Lehmann's bounds on two ¹A₁ levels of He₃H⁵⁺ (triangle with a tail, R = 1.25 bohr)

Two electrons move in the continuum around fixed nuclei: He(1), He(2) and He(3) form an equilateral triangle of side R, and H is a distance R beyond He(3), on the line from the triangle's centre, where R = 1.25. In atomic units Ĥ = h₁ + h₂ + 1/r₁₂, with h = −∇²/2 − 2/r_He(1) − 2/r_He(2) − 2/r_He(3) − 1/r_H. Energies omit the nuclear repulsion, 2/1.25 + 3·4/1.25 + 2·2/2.415 ≈ 12.856. The point group is C2v, with He(1) at (0, 0.63, −0.64), He(2) at (0, −0.63, −0.64), He(3) at (0, 0, 0.44) and H at (0, 0, 1.69). In the sector ¹A₁ (totally symmetric), the levels are E₀ ≤ E₁ ≤ …, with each multiplet counted once. Enclose the lowest few together.

Energy bounds are rounded outwards (lower ones and ρ down, upper ones up), and certified gaps are rounded up. The height above E₀ and its percentage come from the printed bounds.

The states of h below −1.13 are counted by the eigenvalues above 1 of its Birman–Schwinger kernel. Expanding that in 2024 Sturmians, with a bound on the rest, shows that eigenvalue number 30 is at most 0.975, so there are only 29: 12×a₁ + 7×b₂ + 7×b₁ + 3×a₂. Gaussian orbitals |i⟩ approximate those, and 4×a₁ + b₂ + b₁ + a₂ more allow for correlation. Bounds on their residuals prove h ≥ Σ eᵢ|i⟩⟨i| − 1.13(1 − P), where P projects on all 36. These are the main ones used below, with their radius about the centre of charge, their mean inverse distance from each kind of centre (which shows where they sit) and their e:

orbital | √⟨r²⟩ | ⟨1/r_He(1)⟩ | ⟨1/r_He(3)⟩ | ⟨1/r_H⟩ | e
1a₁ | 0.858 | 1.27 | 1.50 | 0.56 | −6.511
2a₁ | 1.07 | 1.08 | 1.63 | 0.71 | −4.978
1b₂ | 1.16 | 1.51 | 0.81 | 0.43 | −4.727
3a₁ | 1.8 | 0.57 | 0.89 | 1.14 | −3.174
4a₁ | 1.8 | 0.67 | 0.67 | 0.56 | −2.662
5a₁ | 2.1 | 0.69 | 0.61 | 0.47 | −2.467

Without repulsion a configuration has its bare energy, the sum of its e. A state with an electron outside P is only known to lie above −6.511 − 1.13 = −7.641, a ceiling on every bound from these orbitals. Bazley's projection restores part of the repulsion: by Cauchy–Schwarz, 1/r₁₂ is at least the operator that is (Q r₁₂ Q)⁻¹ on a set Q of configurations and 0 elsewhere, so that replacement lowers every level.

Alone in Q, a configuration is lifted by 1/⟨r₁₂⟩, which is less than its true ⟨1/r₁₂⟩, while the others stay at their bare energies. The lowest few are:

sector | configuration | bare | ⟨r₁₂⟩ | bare + 1/⟨r₁₂⟩ | ⟨1/r₁₂⟩
¹A₁ | (1a₁)² | −6.511 − 6.511 = −13.022 | 1.090 | −12.10 | 1.19
¹A₁ | 1a₁ 2a₁ | −6.511 − 4.978 = −11.489 | 1.029 | −10.52 | 1.31
¹A₁ | (2a₁)² | −4.978 − 4.978 = −9.956 | 1.369 | −9.23 | 1.03
¹A₁ | 1a₁ 3a₁ | −6.511 − 3.174 = −9.685 | 1.889 | −9.16 | 0.740
¹A₁ | (1b₂)² | −4.727 − 4.727 = −9.454 | 1.328 | −8.70 | 1.07
¹A₁ | 1a₁ 4a₁ | −6.511 − 2.662 = −9.173 | 1.859 | −8.64 | 0.694
¹A₁ | 1a₁ 5a₁ | −6.511 − 2.467 = −8.978 | 2.082 | −8.50 | 0.638

That projection supplies a ρ ≤ Eₙ. Take the lowest n Ritz functions ψ of K correlated Gaussians, with upper bounds λ and residuals r = (Ĥ − λ)ψ. If their matrix of (Ĥ − x)(Ĥ − ρ) has k negative eigenvalues, then at least k levels lie between x and ρ, so Eₙ₋ₖ > x. That is Lehmann's bound. Even with half its kinetic energy, h is certified to stay above −8.7. So with T the electrons' kinetic energy and any s > 0, Ĥ + c ≥ (T + s)/2 for c = 17.4 + s/2. Dividing the product by Ĥ + c gives a weighted bound, in which (ρ + c)μ takes the place of ‖r‖² when x is near λ, for a certified μ ≥ 2⟨r|(T + s)⁻¹|r⟩. For comparison, "one by one" estimates the gap from applying that to single functions from the top down, each taking as its ρ the better of the result for the level above and Bazley's bound on it.

¹A₁ has 16·17/2 (a₁⊗a₁) + 8·9/2 (b₂⊗b₂) + 8·9/2 (b₁⊗b₁) + 4·5/2 (a₂⊗a₂) = 218 configurations. With Q made from the lowest orbitals:

orbitals | size of Q | E₀ ≥ | E₁ ≥ | E₂ ≥
1 | 1 | −12.105 | −11.489 | −9.956
2 | 3 | −12.080 | −10.513 | −9.685
3 | 4 | −12.058 | −10.503 | −9.685
4 | 5 | −12.053 | −10.503 | −9.685
6 | 10 | −12.032 | −10.487 | −9.186
9 | 21 | −12.022 | −10.457 | −9.165
13 | 34 | −12.016 | −10.449 | −9.156
29 | 140 | −12.006 | −10.435 | −9.141
32 | 175 | −11.988 | −10.421 | −9.123
36 | 218 | −11.977 | −10.394 | −9.099

Take n = 2, ρ = −9.099, s = 5 and c = 19.9. In brackets is each Ritz value's gap to its weighted lower bound, with both rounded outwards:

K | λ₀ | λ₁ | seconds
8 | −11.844 (0.448) | −10.195 (1.345) | 0.3
16 | −11.888 (0.164) | −10.264 (0.557) | 0.6
32 | −11.904 (0.038) | −10.292 (0.149) | 1.3
64 | −11.9078 (0.0074) | −10.298 (0.029) | 4.1
128 | −11.9085 (0.0011) | −10.3000 (0.0035) | 14
256 | −11.90868 (0.00013) | −10.30020 (0.00046) | 56

At K = 256, the certified gaps compare with the estimates from the matrix's diagonal alone:

level | ‖r‖²/(ρ − λ) | unweighted gap | μ(ρ + c)/(ρ − λ) | weighted gap | one by one
E₀ | 0.276/2.80968 ≈ 0.098 | 0.099 | 3.15×10⁻⁵·10.801/2.80968 ≈ 0.00012 | 0.00013 | 0.00019
E₁ | 0.284/1.20120 ≈ 0.24 | 0.24 | 5.00×10⁻⁵·10.801/1.20120 ≈ 0.00045 | 0.00046 | 0.00045

level | leading configurations (uncertified) | best enclosure | height above E₀
E₀ | (1a₁)² 98% | [−11.90881, −11.90868] | —
E₁ | 1a₁ 2a₁ 94% | [−10.30066, −10.30020] | [1.60802, 1.60861] (±0.018%)